Temple's inequality for an inverse-square-plus-linear potential in two dimensions

(a) A particle in two dimensions has H = −∇² + V with V = 2r + 1/r² (ħ²/2m = 1). E₀ is its lowest energy. Enclose E₀ from the mean and variance of H in simple states, with a proved bound on the next level.
(b) A particle in two dimensions has H = −∇² + V with V = 2r + 3/r² (ħ²/2m = 1). E₀ is its lowest energy with angular momentum ℓ = 1. The rest is as in (a).
(c) A particle in two dimensions has H = −∇² + V with V = 2r + 5/r² (ħ²/2m = 1). E₀ is its lowest energy with angular momentum ℓ = 2. The rest is as in (a).

Bounds are rounded outwards (lower ones down, upper ones up), ρ is rounded down, and energy variances are rounded up. Gaps and percentages come from the rounded numbers as printed.

(a) The ground state has no node, so work among radial states. Here ∇²ψ = ψ″ + ψ′/r, with weight r.

Let E₁ be the next level in this sector. The Kratzer potential V₀ = 1/r² − 6/r has levels eₙ = −36/(2n + 3)². Since
  r(V − V₀ − 48/7) = 2r² − 48r/7 + 6 = 2(r − 12/7)² + 6/49 ≥ 0
min–max gives E₁ ≥ −36/25 + 48/7 = 948/175.

If E₁ ≥ ρ, then (H − E₀)(H − ρ) ≥ 0, so a state of mean energy η < ρ and variance σ² gives Temple's bounds η − σ²/(ρ − η) ≤ E₀ ≤ η. Take ρ = 27/5.

For ψ = φ = r e^(−5r/4), (H + 25/16)ψ = (2r + 15/(4r))φ. Averaging over the normalized φ², ⟨rⁿ⁺¹⟩/⟨rⁿ⟩ = 2(n + 4)/5, so ⟨1/r²⟩ = 25/24, ⟨1/r⟩ = 5/6, ⟨r⟩ = 8/5 and ⟨r²⟩ = 16/5. Then
  (ψ, (H + 25/16)ψ) = ⟨2r + 15/(4r)⟩ = 16/5 + 25/8 = 253/40
  ‖(H + 25/16)ψ‖² = ⟨4r² + 15 + 225/(16r²)⟩ = 64/5 + 15 + 1875/128 = 27167/640
so η = −25/16 + 253/40 = 381/80 and σ² = 27167/640 − (253/40)² = 7817/3200. Thus E₀ ≥ 381/80 − (7817/3200)/(27/5 − 381/80) = 3797/4080 > 0.930.

For ψ = (1 + 5r/2)φ with φ = r e^(−5r/3), (H − 5)ψ = (5r² − 157r/9 + 235/18 − 5/(2r))φ. Averaging over the normalized φ², ⟨rⁿ⁺¹⟩/⟨rⁿ⟩ = 3(n + 4)/10, so ⟨1/r²⟩ = 50/27, ⟨1/r⟩ = 10/9, ⟨r⟩ = 6/5, ⟨r²⟩ = 9/5, ⟨r³⟩ = 81/25 and ⟨r⁴⟩ = 1701/250. Then
  ‖ψ‖² = ⟨25r²/4 + 5r + 1⟩ = 45/4 + 6 + 1 = 73/4
  (ψ, (H − 5)ψ) = ⟨25r³/2 − 695r²/18 + 547r/36 + 245/36 − 5/(2r)⟩ = 81/2 − 139/2 + 547/30 + 245/36 − 25/9 = −1213/180
  ‖(H − 5)ψ‖² = ⟨25r⁴ − 1570r³/9 + 35224r²/81 − 38920r/81 + 83485/324 − 1175/(18r) + 25/(4r²)⟩ = 1701/10 − 2826/5 + 35224/45 − 15568/27 + 83485/324 − 5875/81 + 625/54 = 4199/540
so η = 5 + (−1213/180)/(73/4) = 15212/3285 and σ² = (4199/540)/(73/4) − (1213/3285)² < 0.29. Thus E₀ ≥ 15212/3285 − 0.29/(27/5 − 15212/3285) > 4.253.

So 4.253 ≤ E₀ ≤ 4.631, a gap of 24% of the zero-point energy (1.56). Numerically (uncertified) E₀ ≈ 4.5592. On the same scale the lower bounds 0.930 and 4.253 miss it by 233% and 20%, and the upper bounds 4.763 and 4.631 by 13% and 4.6%. With the numerical E₁ ≈ 7.132 for ρ, the last state would give about 4.5148 (uncertified).

(b) Writing ψ = re^(iθ)f(r) makes f a radial function in 4 dimensions, with ∇²f = f″ + 3f′/r and weight r³.

The Kratzer potential V₀ = 3/r² − 10/r has levels eₙ = −100/(2n + 5)². Since
  r(V − V₀ − 80/9) = 2r² − 80r/9 + 10 = 2(r − 20/9)² + 10/81 ≥ 0
min–max gives E₁ ≥ −100/49 + 80/9 = 3020/441.

Take ρ = 41/6.

For f = φ = r² e^(−2r), (H + 4)f = (2r + 14/r − 5/r²)φ. Averaging over the normalized φ², ⟨rⁿ⁺¹⟩/⟨rⁿ⟩ = (n + 8)/4, so ⟨1/r⁴⟩ = 32/105, ⟨1/r³⟩ = 32/105, ⟨1/r²⟩ = 8/21, ⟨1/r⟩ = 4/7, ⟨r⟩ = 2 and ⟨r²⟩ = 9/2. Then
  (f, (H + 4)f) = ⟨2r + 14/r − 5/r²⟩ = 4 + 8 − 40/21 = 212/21
  ‖(H + 4)f‖² = ⟨4r² + 56 − 20/r + 196/r² − 140/r³ + 25/r⁴⟩ = 18 + 56 − 80/7 + 224/3 − 128/3 + 160/21 = 2146/21
so η = −4 + 212/21 = 128/21 and σ² = 2146/21 − (212/21)² = 122/441. Thus E₀ ≥ 128/21 − (122/441)/(41/6 − 128/21) = 532/93 > 5.720.

So 5.720 ≤ E₀ ≤ 6.096, a gap of 22% of the height above the bottom of the well (1.73). Numerically (uncertified) E₀ ≈ 6.0599. On the same scale the lower bound misses it by 20%, and the upper by 2.1%. With the numerical E₁ ≈ 8.354 for ρ, this state would give about 5.9728 (uncertified).

(c) Writing ψ = r²e^(2iθ)f(r) makes f a radial function in 6 dimensions, with ∇²f = f″ + 5f′/r and weight r⁵.

The Kratzer potential V₀ = 5/r² − 14/r has levels eₙ = −196/(2n + 7)². Since
  r(V − V₀ − 21/2) = 2r² − 21r/2 + 14 = 2(r − 21/8)² + 7/32 ≥ 0
min–max gives E₁ ≥ −196/81 + 21/2 = 1309/162.

Take ρ = 129/16.

For f = φ = r³ e^(−5r/2), (H + 25/4)f = (2r + 55/(2r) − 16/r²)φ. Averaging over the normalized φ², ⟨rⁿ⁺¹⟩/⟨rⁿ⟩ = (n + 12)/5, so ⟨1/r⁴⟩ = 125/1584, ⟨1/r³⟩ = 25/198, ⟨1/r²⟩ = 5/22, ⟨1/r⟩ = 5/11, ⟨r⟩ = 12/5 and ⟨r²⟩ = 156/25. Then
  (f, (H + 25/4)f) = ⟨2r + 55/(2r) − 16/r²⟩ = 24/5 + 25/2 − 40/11 = 1503/110
  ‖(H + 25/4)f‖² = ⟨4r² + 110 − 64/r + 3025/(4r²) − 880/r³ + 256/r⁴⟩ = 624/25 + 110 − 320/11 + 1375/8 − 1000/9 + 2000/99 = 37367/200
so η = −25/4 + 1503/110 = 1631/220 and σ² = 37367/200 − (1503/110)² < 0.141. Thus E₀ ≥ 1631/220 − 0.141/(129/16 − 1631/220) > 7.1963.

For f = (1 − r/6)φ with φ = r³ e^(−2r), (H − 7)f = (−r²/3 + 23r/6 − 46/3 + 53/(2r) − 16/r²)φ. Averaging over the normalized φ², ⟨rⁿ⁺¹⟩/⟨rⁿ⟩ = (n + 12)/4, so ⟨1/r⁴⟩ = 16/495, ⟨1/r³⟩ = 32/495, ⟨1/r²⟩ = 8/55, ⟨1/r⟩ = 4/11, ⟨r⟩ = 3, ⟨r²⟩ = 39/4, ⟨r³⟩ = 273/8 and ⟨r⁴⟩ = 4095/32. Then
  ‖f‖² = ⟨r²/36 − r/3 + 1⟩ = 13/48 − 1 + 1 = 13/48
  (f, (H − 7)f) = ⟨r³/18 − 35r²/36 + 115r/18 − 79/4 + 175/(6r) − 16/r²⟩ = 91/48 − 455/48 + 115/6 − 79/4 + 350/33 − 128/55 = 37/330
  ‖(H − 7)f‖² = ⟨r⁴/9 − 23r³/9 + 299r²/12 − 1217r/9 + 8081/18 − 2806/(3r) + 14315/(12r²) − 848/r³ + 256/r⁴⟩ = 455/32 − 2093/24 + 3887/16 − 1217/3 + 8081/18 − 11224/33 + 5726/33 − 27136/495 + 4096/495 = 235/3168
so η = 7 + (37/330)/(13/48) = 5301/715 and σ² = (235/3168)/(13/48) − (296/715)² < 0.103. Thus E₀ ≥ 5301/715 − 0.103/(129/16 − 5301/715) > 7.2551.

So 7.2551 ≤ E₀ ≤ 7.4137, a gap of 7.0% of the height above the bottom of the well (2.26). Numerically (uncertified) E₀ ≈ 7.39438. On the same scale the lower bounds 7.1963 and 7.2551 miss it by 8.8% and 6.2%, and the upper bounds 7.4137 and 7.4140 by 0.85% and 0.87%. With the numerical E₁ ≈ 9.502 for ρ, the last state would give about 7.36466 (uncertified).